Relaxation of a shock in a biased exclusion process with up to 2 particles a site

A particle hops from a site with a to a neighbour with b at rate u(a)v(b) times 2/3 to the right and 1/3 to the left, where u(1…2) = 3, 2 and v(0…1) = 2, 3. Detailed balance makes minus the generator similar to a symmetric H = Σhᵢ on the infinite chain. Bound Δ, the infimum of its positive spectrum over finite changes to the empty chain, the full chain and the kink that is empty on the left and full on the right.

All bounds are rounded outwards (lower ones down, upper ones up). The percentage width comes from the printed bounds, as does the percentage after “more than”, which is rounded up.

By occupations, minus the generator has these nonzero blocks on one bond:
01 10 (and 1 more with this spectrum): [[2,−2], [−4,4]], eigenvalues 0, 6
02 11 20: [[4,−4,0], [−18,27,−9], [0,−8,8]]/3, characteristic polynomial x(9x² − 117x + 212), eigenvalues 0, (39 − √673)/6, (39 + √673)/6
The largest eigenvalue of any block is at most 109/10. The slowest blocks on two bonds are
001 010 100 (and 1 more with this spectrum): [[2,−2,0], [−4,6,−2], [0,−4,4]], characteristic polynomial x(x² − 12x + 28), eigenvalues 0, 6 − 2√2, 6 + 2√2
002 011 020 101 110 200 (and 1 more with this spectrum): [[4,−4,0,0,0,0], [−18,33,−9,−6,0,0], [0,−8,12,0,−4,0], [0,−12,0,18,−6,0], [0,0,−18,−12,39,−9], [0,0,0,0,−8,8]]/3, characteristic polynomial x(9x⁵ − 342x⁴ + 4487x³ − 24290x² + 53952x − 39200), eigenvalues 0, 1.43, 2.92, 5.26, 12.5, …
012 021 102 111 120 201 210: [[12,−6,−6,0,0,0,0], [−12,16,0,−4,0,0,0], [−12,0,16,−4,0,0,0], [0,−18,−18,54,−9,−9,0], [0,0,0,−8,14,0,−6], [0,0,0,−8,0,14,−6], [0,0,0,0,−12,−12,24]]/3, characteristic polynomial x(3x − 14)(3x − 16)(9x⁴ − 360x³ + 4580x² − 20976x + 22336), eigenvalues 0, 1.50, 14/3, 16/3, 7.89, …

Upper bounds. A lone particle or hole has the band w(1 − (2√2/3)cos k), with w = 6, so Δ ≤ 0.3432. A kink's sector has exactly one zero mode, so by min–max the second level of any truncation is at least Δ. The configurations …0022…, …001122…, …0010122…, …002022…, …0012122… give [[4,−4,0,0,0], [−18,39,−6,−9,−6], [0,−12,30,0,0], [0,−8,0,16,0], [0,−12,0,0,30]]/3, whose lowest level is about 0.465 and whose second is at most 4.39. A droplet, a few particles in the empty chain or holes in the full one, has no zero mode, so its first level counts. It is taken up to translation, at k = 0. Keeping more and more configurations, and leaving out sectors that repeat a last bound:
sector of | configurations kept | Δ ≤ | seconds, including any abandoned larger truncations
…0022… | 5, 19, 147 | 4.39, 2.07, 0.933 | 0.4
…00122… | 6, 22, 164 | 4.51, 2.31, 1.14 | 0.4
…00200… | 3, 5, 9, 15, 31 | 1.09, 0.772, 0.638, 0.606, 0.599 | 0.02
…002100… | 8, 19, 53, 134, 526 | 1.83, 1.14, 0.894, 0.841, 0.832 | 0.8
…220122… | 8, 19, 53, 134, 526 | 1.76, 1.13, 0.893, 0.841, 0.832 | 0.9

Lower bounds. Let εₘ be the least nonzero level of m consecutive terms with open ends. Terms more than 1 apart commute, so their products are ≥ 0, and ‖h‖ ≤ 10.9. Squaring the block and adding its translates, as Knabe did, then gives Δ ≥ (mεₘ − 10.9)/(m − 1), which no length below makes positive. More flexibly, a semidefinite program makes Σᵢⱼhᵢhⱼ/(m − |i − j|) − γΣhᵢ/m + Y⊗1 − 1⊗Y ≥ 0 on the block, where Y acts on the excited states of m − 1 terms, within each class of strings that they connect. Over all translates Y cancels and only distant products are missing, so H² ≥ γH and Δ ≥ γ.
m | largest matrix | εₘ ≥ | particles in it | unknowns in Y | γ | seconds
2 | 7 | 1.426 | 2 | 5 | fails (≈ −0.18) | 0.01
3 | 19 | 1.002 | 4 | 57 | 0.260 | 0.03
4 | 51 | 0.8048 | 4 | 513 | 0.322 | 0.2
5 | 141 | 0.6764 | 6 | 4355 | 0.3339 | 18
6 | 393 | 0.6028 | 6 | – | not run | 0.3

What mattered at m = 4. Each version of that inequality is limited by a worst block state (uncertified), whose products at distance 0, 1, … add up to about the best γ, in units of its energy. With Y = 0 it has 15, 35, 35, 15% of its energy on successive terms (averaged over degenerate states), whereas Y forces equal shares.
version | % of its energy in the leading parts of h, by particles n on the bond | products by distance | γ
Y = 0 | n = 2: 48, n = 1: 26, n = 3: 26 | 4.463, −4.692, 0.0004, ≈0 | none
no products beyond distance 1 | n = 2: 82, n = 1: 9, n = 3: 9 | 3.096, −2.926 | 0.170
full | n = 1: 34, n = 3: 34, n = 2: 32 | 4.917, −4.628, 0.032, 0.002 | 0.322

So 0.3339 ≤ Δ ≤ 0.3432, a width of 2.7% of the upper bound. No kink or droplet has a positive level more than 2.8% below the lower of the lone particle's and hole's bands.